Order of two Bloch levels at Γ in a body-centred cubic lattice with space group Ia3̄d

A particle in the infinite continuum has H = −∇² + V, with

V = −5 C₁ − C₂ + 1.5 C₃
C₁ = sin 2x cos y sin z + cyclic
C₂ = cos(2x + 2y) + cos(2x − 2y) + cyclic
C₃ = cos 4x + cos 4y + cos 4z

Lengths are in units of a/2π and energies of (2πħ/a)²/2m, for a cube of side a. Reciprocal vectors G = (h, j, l) have integer entries with h + j + l even, and |G|² = h² + j² + l².

At Bloch vector k = (0, 0, 0), sector A is odd under (x, y, z) → (x + π/2, −z + 3π/2, −y + π/2) and (−z, −x, −y). Sector B is even under (x + π/2, z + π/2, y + π/2), and odd under (−x, y, z + π) and (x, y + π, −z). Bound their lowest levels, E_A and E_B, and Δ = E_B − E_A. “+ cyclic” adds the two images, under x → y → z → x, of all the terms before it in its sum.

Bounds are rounded outwards (lower ones down, upper ones up), and each term in a sum's upper bound is rounded up. Percentages and bounds on Δ come from the printed numbers.

Term by term V ≥ −(5×3 + 1×6 + 1.5×3) = −25.5, and subdividing the cell proves V ≥ v = −12.1.

Sector A has symmetrized waves of kinetic energy 2, 10, 12, …, of which seven are needed.

function | kinetic energy t | mean square
f₁ = sin(x + y) + sin(x − y) + cyclic | 2 | 3
f₂ = sin 3x cos y − cos 3x sin z + cyclic | 10 | 3/2
f₃ = sin 2x sin 2y sin 2z | 12 | 1/8
f₄ = cos 3x cos 2y sin z + sin 3x cos y cos 2z + cyclic | 14 | 3/4
f₅ = cos 4x sin y cos z + cyclic | 18 | 3/8
f₆ = sin(3x + 3y) + sin(3x − 3y) + cyclic | 18 | 3
f₇ = sin 5x cos y + cos 5x sin z + cyclic | 26 | 3/2

C₁f₁ = (1/2) f₁ + (1/2) f₂ + (3/2) f₃ − (1/2) f₄
C₂f₁ = −(1/2) f₁ + f₂ + 2 f₄ + (1/2) f₆
C₃f₁ = −f₂ + 2 f₅ + f₇
Vf₁ = −2 f₁ − 5 f₂ − 7.5 f₃ + 0.5 f₄ + 3 f₅ − 0.5 f₆ + 1.5 f₇

So f₁ has energy θ = 2 − 2 = 0, and squared couplings (after normalization) w₂ = 5²/2 = 12.5, w₃ = 7.5²/24 = 2.34375, w₄ = 0.5²/4 = 0.0625, w₅ = 3²/8 = 1.125, w₆ = 0.5² = 0.25 and w₇ = 1.5²/2 = 1.125. Orthogonal to f₁, H ≥ t + v ≥ 10 − 12.1 = −2.1. By the Schur complement, any E below −2.1 with Σ w/(t + v − E) ≤ θ − E is a lower bound. At E = −5 the sum is 12.5/2.9 + 2.34375/4.9 + 0.0625/6.9 + 1.375/10.9 + 1.125/18.9 ≤ 4.311 + 0.479 + 0.010 + 0.127 + 0.060 = 4.987, and θ − E = 5, so E_A ≥ −5. Temple's inequality gives nothing from f₁, since −2.1, the bound on the sector's second level, doesn't exceed θ. V averages 0.5 in f₂, so f₁ + u f₂ has energy (−5 u + 5.25 u²)/(1 + 0.5 u²), and u = 0.43 gives E_A ≤ −1.07.

Sector B starts at t = 2, 6, 6, …, of which 13 are needed.

function | t | mean square
g₁ = sin x cos y − cos x sin z | 2 | 1/2
g₂ = cos 2x sin y cos z | 6 | 1/8
g₃ = cos x cos 2y sin z + sin x cos y cos 2z | 6 | 1/4
g₄ = sin 3x cos y + cos 3x sin z | 10 | 1/2
g₅ = sin x cos 3y + cos x sin 3z | 10 | 1/2
g₆ = sin 3y cos z + sin y cos 3z | 10 | 1/2
g₇ = cos 3x cos 2y sin z − sin 3x cos y cos 2z | 14 | 1/4
g₈ = cos 2x sin 3y cos z − cos 2x sin y cos 3z | 14 | 1/4
g₉ = sin x cos 3y cos 2z − cos x cos 2y sin 3z | 14 | 1/4
g₁₀ = sin 3x cos 3y − cos 3x sin 3z | 18 | 1/2
g₁₁ = cos x cos 4y sin z − sin x cos y cos 4z | 18 | 1/4
g₁₂ = sin 5x cos y − cos 5x sin z | 26 | 1/2
g₁₃ = sin x cos 5y − cos x sin 5z | 26 | 1/2

C₁g₁ = −(1/4) g₁ − (1/2) g₂ + (1/4) g₃ − (1/4) g₄ + (1/4) g₆ − (1/4) g₇ − (1/4) g₈
C₂g₁ = −(1/2) g₁ + (1/2) g₄ − (1/2) g₅ − g₇ + g₉ + (1/2) g₁₀
C₃g₁ = −(1/2) g₄ + (1/2) g₅ − g₁₁ + (1/2) g₁₂ + (1/2) g₁₃
Vg₁ = 1.75 g₁ + 2.5 g₂ − 1.25 g₃ + 1.25 g₅ − 1.25 g₆ + 2.25 g₇ + 1.25 g₈ − g₉ − 0.5 g₁₀ − 1.5 g₁₁ + 0.75 g₁₂ + 0.75 g₁₃

Here θ = 2 + 1.75 = 3.75, and w₂ = 2.5²/4 = 1.5625, w₃ = 1.25²/2 = 0.78125, w₅ = 1.25² = 1.5625, w₆ = 1.25² = 1.5625, w₇ = 2.25²/2 = 2.53125, w₈ = 1.25²/2 = 0.78125, w₉ = 1²/2 = 0.5, w₁₀ = 0.5² = 0.25, w₁₁ = 1.5²/2 = 1.125, w₁₂ = 0.75² = 0.5625 and w₁₃ = 0.75² = 0.5625. E must stay below 6 − 12.1 = −6.1. At E = −6.37 the sum is 2.34375/0.27 + 3.125/4.27 + 3.8125/8.27 + 1.375/12.27 + 1.125/20.27 ≤ 8.681 + 0.732 + 0.462 + 0.113 + 0.056 = 10.044, and θ − E = 10.12, so E_B ≥ −6.37. Temple fails, as −6.1 ≤ θ. V averages 1.25 in g₂, so g₁ + u g₂ has energy (3.75 + 1.25 u + 1.8125 u²)/(1 + 0.25 u²), and u = −0.64 gives E_B ≤ 3.35.

So far −5.3 ≤ Δ ≤ 8.35, which leaves the order open. Now let P project on a sector's n functions of least kinetic energy, listed above or not. Ritz's upper bound ignores the rest. Schur's lower bound keeps the couplings to them, but lowers V to −12.1 among them. Aronszajn's lowers W = V + 12.1 ≥ 0 to WP(PWP)⁻¹PW, and also bounds the second level, which Temple's inequality needs.

sector | n | Ritz (upper) | Schur | Aronszajn | Temple | (upper − best lower)/splitting | time
A | 1 | 0.00 | −5.00 | −4.13 | no bound | 104% | 5 ms
A | 3 | −1.47 | −2.02 | −1.94 | −3.11 | 12% | 4 ms
A | 8 | −1.718 | −1.755 | −1.753 | −1.816 | 0.88% | 5 ms
A | 19 | −1.74466 | −1.74506 | −1.74504 | −1.74697 | 0.0096% | 6 ms
A | 42 | −1.7449944 | −1.7449968 | −1.7449967 | −1.7450181 | 5.8×10⁻⁵% | 9 ms
B | 1 | 3.75 | −6.37 | −6.17 | no bound | 250% | 5 ms
B | 3 | 3.09 | −3.22 | −2.46 | no bound | 140% | 5 ms
B | 9 | 2.45 | 1.82 | 1.89 | 0.36 | 14% | 5 ms
B | 21 | 2.260 | 2.205 | 2.208 | 1.834 | 1.3% | 6 ms
B | 49 | 2.2285 | 2.2268 | 2.2269 | 2.1996 | 0.040% | 12 ms
B | 109 | 2.2271986 | 2.2271929 | 2.2271930 | 2.2269983 | 0.00014% | 30 ms

Hence 3.9721874 ≤ Δ ≤ 3.9721953, and A is lower. Among all the levels at this k (uncertified), E_A is band 2 and E_B is shared by bands 13 and 14.

First-order perturbation theory gives Δ = 3.75. Second order gives 0 − 12.5/8 − 2.34375/10 − 0.0625/12 − 1.375/16 − 1.125/24 ≈ −1.935 for A, which is provably too low, by about 4.8% of |Δ|. For B it gives 3.75 − 2.34375/4 − 3.125/8 − 3.8125/12 − 1.375/16 − 1.125/24 ≈ 2.323, which is provably too high, by about 2.4% of |Δ|.

Against E_B ≈ 2.227, at n = 9 the Ritz value, 2.444, is 0.217 too high and the Schur bound, 1.829, is 0.398 too low. The omitted part of the state has mean kinetic energy 22 and mean potential −2 (uncertified), where the bound assumes −12.1. Giving every omitted function the least of their kinetic energies, 18, makes the Schur bound 1.410, which multiplies its error by 2.1. Using the floor −25.5 instead makes the Schur bound −7.845, which multiplies its error by 25.